A particle in a wavy disc with the harmonics 4 and 6

A hard wall follows (1.25ρ cos t, ρ sin t), with ρ = 1 − 0.1 cos 4t − 0.02 cos 6t. Bound the lowest eigenvalue λ of the continuum −∇² inside.

Bounds, including those on the sums u and v, are rounded outwards (lower ones down, upper ones up). Percentages come from the printed bounds.

The area is 1.2565π, so Faber–Krahn gives λ ≥ 4.602. In polar coordinates, these two sums solve −∇²ψ = k²ψ exactly, for k = 2.18 and 2.27:

u = J₀(2.18r) + 0.46 J₂(2.18r) cos 2θ − 1.5 J₄(2.18r) cos 4θ − 3.6 J₆(2.18r) cos 6θ
v = J₀(2.27r) + 0.34 J₂(2.27r) cos 2θ − 1.4 J₄(2.27r) cos 4θ − 1.6 J₆(2.27r) cos 6θ

Along the part of the wall that symmetry doesn't repeat, with each term rounded to four decimals and left out if that gives zero:

t | r, θ | u on the wall | v on the wall
0° | 1.100, 0.0° | 0.0035 + 0.1981 − 0.0962 − 0.0121 = 0.0933 | −0.0469 + 0.1515 − 0.1029 − 0.0067 = −0.0050
7.5° | 1.121, 6.0° | −0.0196 + 0.1969 − 0.0935 − 0.0108 = 0.0730 | −0.0699 + 0.1503 − 0.0999 − 0.0060 = −0.0255
15° | 1.173, 12.1° | −0.0765 + 0.1904 − 0.0792 − 0.0052 = 0.0295 | −0.1259 + 0.1445 − 0.0844 − 0.0029 = −0.0687
22.5° | 1.234, 18.3° | −0.1379 + 0.1729 − 0.0404 + 0.0078 = 0.0024 | −0.1853 + 0.1303 − 0.0429 + 0.0043 = −0.0936
30° | 1.276, 24.8° | −0.1774 + 0.1421 + 0.0250 + 0.0233 = 0.0130 | −0.2229 + 0.1065 + 0.0264 + 0.0129 = −0.0771
37.5° | 1.281, 31.5° | −0.1819 + 0.0993 + 0.0936 + 0.0275 = 0.0385 | −0.2271 + 0.0744 + 0.0992 + 0.0152 = −0.0383
45° | 1.245, 38.7° | −0.1488 + 0.0475 + 0.1310 + 0.0147 = 0.0444 | −0.1957 + 0.0358 + 0.1390 + 0.0082 = −0.0127
52.5° | 1.179, 46.2° | −0.0826 − 0.0087 + 0.1209 − 0.0022 = 0.0274 | −0.1319 − 0.0066 + 0.1288 − 0.0012 = −0.0109
60° | 1.100, 54.2° | 0.0035 − 0.0624 + 0.0771 − 0.0099 = 0.0083 | −0.0469 − 0.0477 + 0.0825 − 0.0055 = −0.0176
67.5° | 1.026, 62.6° | 0.0905 − 0.1067 + 0.0252 − 0.0078 = 0.0012 | 0.0404 − 0.0822 + 0.0271 − 0.0044 = −0.0191
75° | 0.968, 71.5° | 0.1611 − 0.1383 − 0.0169 − 0.0021 = 0.0038 | 0.1122 − 0.1070 − 0.0182 − 0.0012 = −0.0142
82.5° | 0.932, 80.7° | 0.2056 − 0.1568 − 0.0429 + 0.0026 = 0.0085 | 0.1578 − 0.1217 − 0.0462 + 0.0015 = −0.0086
90° | 0.920, 90.0° | 0.2207 − 0.1629 − 0.0515 + 0.0044 = 0.0107 | 0.1732 − 0.1265 − 0.0555 + 0.0025 = −0.0063

A fine grid with a bound on the second derivative proves u ≥ 0.0010 and v ≤ −0.0049 on the whole wall. As v(0) = 1, a nodal domain of v lies inside, so λ ≤ 2.27² = 5.1529. If u were negative somewhere inside, that nodal domain would have the level 2.18², and so by Faber–Krahn an area of at least 1.216π. For r ≤ 0.25, |Jₘ(x)| ≤ (x/2)ᵐ/m! gives u ≥ J₀(0.545) − 0.018 > 0. The remaining area 1.194π is too small. So u is positive, and by Barta λ ≥ 2.18² = 4.7524. Linear programs for the coefficients, which must leave a margin for the gaps in the grid, give:

highest order | lower | upper | gap/upper | time
0 | 3.50 | 6.84 | 49% | 0.2 s
2 | 4.08 | 5.80 | 30% | 0.3 s
4 | 4.73 | 5.11 | 7.4% | 0.4 s
8 | 4.84 | 5.02 | 3.6% | 0.5 s
14 | 4.903 | 4.969 | 1.3% | 0.7 s
22 | 4.924 | 4.948 | 0.49% | 1.0 s
34 | 4.9320 | 4.9399 | 0.16% | 1.5 s

The best lower bound, 4.9320, beats Faber–Krahn by 7.2%.